Ground-state bootstrap of a double well coupled to three harmonic modes

On the whole of ℝ⁴, with ħ = 1, H = ½(p_x² + p_y² + p_z² + p_w²) + V and
  V = 0.25(x² − 1)² + 2(y − x²/4)² + (z − y)² + w² + 3x²w².
Bound the ground energy E₀ on both sides.

Bounds, including derived ones, are rounded outwards (lower ones down, upper ones up). Widths and growth factors come from the printed numbers, and keep two significant digits.

Expanded, V = 0.375x⁴ + 3x²w² − x²y − 0.5x² + 3y² − 2yz + z² + w² + 0.25. The ground state is invariant under w → −w and x → −x. The partial derivatives of V are
  V_x = 1.5x³ + 6xw² − 2xy − x
  V_y = −x² + 6y − 2z
  V_z = −2y + 2z
  V_w = 6x²w + 2w
Stationarity, ⟨[H, O]⟩ = 0, gives
  O = xp_x: ⟨p_x²⟩ = 1.5⟨x⁴⟩ + 6⟨x²w²⟩ − 2⟨x²y⟩ − ⟨x²⟩
  O = yp_y: ⟨p_y²⟩ = −⟨x²y⟩ + 6⟨y²⟩ − 2⟨yz⟩
  O = zp_z: ⟨p_z²⟩ = −2⟨yz⟩ + 2⟨z²⟩
  O = wp_w: ⟨p_w²⟩ = 6⟨x²w²⟩ + 2⟨w²⟩
  O = p_y: −⟨x²⟩ + 6⟨y⟩ − 2⟨z⟩ = 0
  O = p_z: −2⟨y⟩ + 2⟨z⟩ = 0
So E₀ = ⟨ε⟩, with ε = 1.125x⁴ + 9x²w² − 2.5x²y − x² + 6y² − 4yz + 2z² + 2w² + 0.25.

Every state has ⟨O†O⟩ ≥ 0, and the ground state also has ⟨O†[H, O]⟩ ≥ 0, as O cannot lower its energy. For O = ∂_x + W, with a polynomial W, these are ⟨P⟩ ≥ 0 and ⟨N⟩ ≥ 0, where
  P = xV_x + W² − W_x, N = ½V_xx − 2WV_x + 0.5|∇W|², and likewise in the other variables.

From below:
  O = ∂_x + 0.4x: P₁ = 1.5x⁴ + 6x²w² − 2x²y − 0.84x² − 0.4
  O = ∂_y + 2.3y − 0.5z − 0.4x²: P₂ = 0.16x⁴ − 2.84x²y + 0.4x²z + 11.29y² − 4.3yz + 0.25z² − 2.3
  O = ∂_z − 0.5y + 1.2z − 0.2x²: P₃ = 0.04x⁴ + 0.2x²y − 0.48x²z + 0.25y² − 3.2yz + 3.44z² − 1.2
  O = ∂_w + 1.3w: P₄ = 6x²w² + 3.69w² − 1.3
  ε − 0.5P₁ − 0.5P₂ − 0.5P₃ − 0.5P₄ = 0.275x⁴ + 3x²w² − 0.18x²y + 0.04x²z − 0.58x² + 0.23y² − 0.25yz + 0.155z² + 0.155w² + 2.85
This equals 2.46 + 0.155w² + 3x²w² + vᵀGv, where the positive pivots of G's Gaussian elimination show that it is a sum of squares:
  v = (z, y, x², 1), G = [0.155, −0.125, 0.02, 0; −0.125, 0.23, −0.09, 0; 0.02, −0.09, 0.275, −0.29; 0, 0, −0.29, 0.39], pivots ≈ 0.16, 0.13, 0.23, 0.025
Hence E₀ ≥ 2.46.

From above:
  O = ∂_x + 3.5x: N₅ = −10.5x⁴ − 42x²w² + 14x²y + 9.25x² + 3w² − y + 5.625
  O = ∂_y + 2.41y − 0.416z + 0.046x²: N₆ = 0.092x⁴ + 4.268x²y − 0.648x²z + 0.004232x² − 28.92y² + 14.632yz − 1.664z² + 5.990578
  O = ∂_z − 0.416y + 1.34z + 0.061x²: N₇ = 0.244x²y − 0.244x²z + 0.007442x² − 1.664y² + 7.024yz − 5.36z² + 1.984328
  O = ∂_w + 3.69w: N₈ = −44.28x²w² + 3x² − 14.76w² + 7.80805
  −ε − 0.131N₅ − 0.275N₆ − 0.504N₇ − 0.163N₈ + 0.038V_y + 0.048V_z = 0.2252x⁴ + 3.71964x²w² − 0.630676x²y + 0.301176x²z − 0.743664568x² + 2.791656y² − 3.563896yz + 1.15904z² + 0.01288w² + 0.263y + 0.02z − 4.907097412
This equals −5.63 + 0.01288w² + 3.71964x²w² + vᵀGv:
  v = (z, y, x², 1), G = [1.15904, −1.781948, 0.150588, 0.01; −1.781948, 2.791656, −0.315338, 0.1315; 0.150588, −0.315338, 0.2252, −0.371832284; 0.01, 0.1315, −0.371832284, 0.722902588], pivots ≈ 1.2, 0.052, 0.071, 0.044
Hence E₀ ≤ 5.63.

Give weight 1 to x and w and weight 2 to y, z and each momentum. Both conditions, for all O up to a total weight, and stationarity, for products of two such O, form a semidefinite program in the moments. Its least and greatest ⟨H⟩ bound E₀, and its duals are checked exactly. The width between the bounds is relative to the zero-point energy, E₀ − min V ≈ 3.36.

constraints | free moments | lower | upper | width | seconds
⟨V⟩ with position moments only | 14 | 0 | none | — | 0.08
weight 2, without ⟨O†[H, O]⟩ ≥ 0 | 11 | 2.66 | none | — | 0.1
weight 2 (12 operators) | 11 | 2.66 | 4.77 | 0.63 | 0.2
weight 3 (28 operators) | 36 | 3.3566 | 3.451 | 0.028 | 0.3
weight 4 (72 operators) | 87 | 3.363139 | 3.36367 | 1.6×10⁻⁴ | 3
weight 5 (144 operators) | 226 | 3.36316057 | 3.36316144 | 2.6×10⁻⁷ | 38

Trial states give E₀ ≤ 3.491 (Hartree product) and E₀ ≤ 3.36316076 (15 oscillator states a variable). The bootstrap's upper bound passes the first at weight 3.

With constraints left out at weight 4, each bound's distance from the opposite end of the best interval, [3.36316057, 3.36316076], grows by the factor in brackets:

restriction | lower | upper
no product of two momenta | 3.36266 (×23) | 3.3650 (×3.6)
no O above weight 2 mixes three variables | 3.363135 (×1.2) | 3.3648 (×3.2)
⟨O†O⟩ only to weight 3 | 3.3608 (×110) | 3.376 (×25)
no O of weight 4 acts on z | 3.363070 (×4.2) | 3.3650 (×3.6)
no O of weight 4 acts on w | 3.36220 (×44) | 3.406 (×84)

The same constraints bound other means. The further columns are uncertified.

mean of | certified at weight 4 | a loose optimum at weight 2, without ⟨O†[H, O]⟩ ≥ 0 | Hartree product state
y | [0.10278, 0.10287] | 0.29 | 0.094
z | [0.10278, 0.10287] | 0.29 | 0.094
x² | [0.41112, 0.41145] | 1.18 | 0.38
y² | [0.24652, 0.24656] | 0.32 | 0.21
z² | [0.43602, 0.43605] | 0.51 | 0.36
w² | [0.25495, 0.25522] | 0.35 | 0.24
x²y² | [0.11188, 0.11199] | not fixed | 0.080
z²w² | [0.11059, 0.11072] | not fixed | 0.088
y²w² | [0.06193, 0.06201] | not fixed | 0.052

The covariance of x² and y² is in [0.01043, 0.01065], so they are correlated. O = x + 0.17xy + 0.1xz − 0.05x³ − 0.13xw² has zero mean, ⟨O[H, O]⟩ ≤ 0.4565 and ⟨O²⟩ ≥ 0.3863, so E₁ − E₀ ≤ 1.182 (diagonalization gives 1.064). The variance of x is at least 0.411, so the dipole sum rule makes its polarizability at least 4 × 0.411² ≥ 0.675.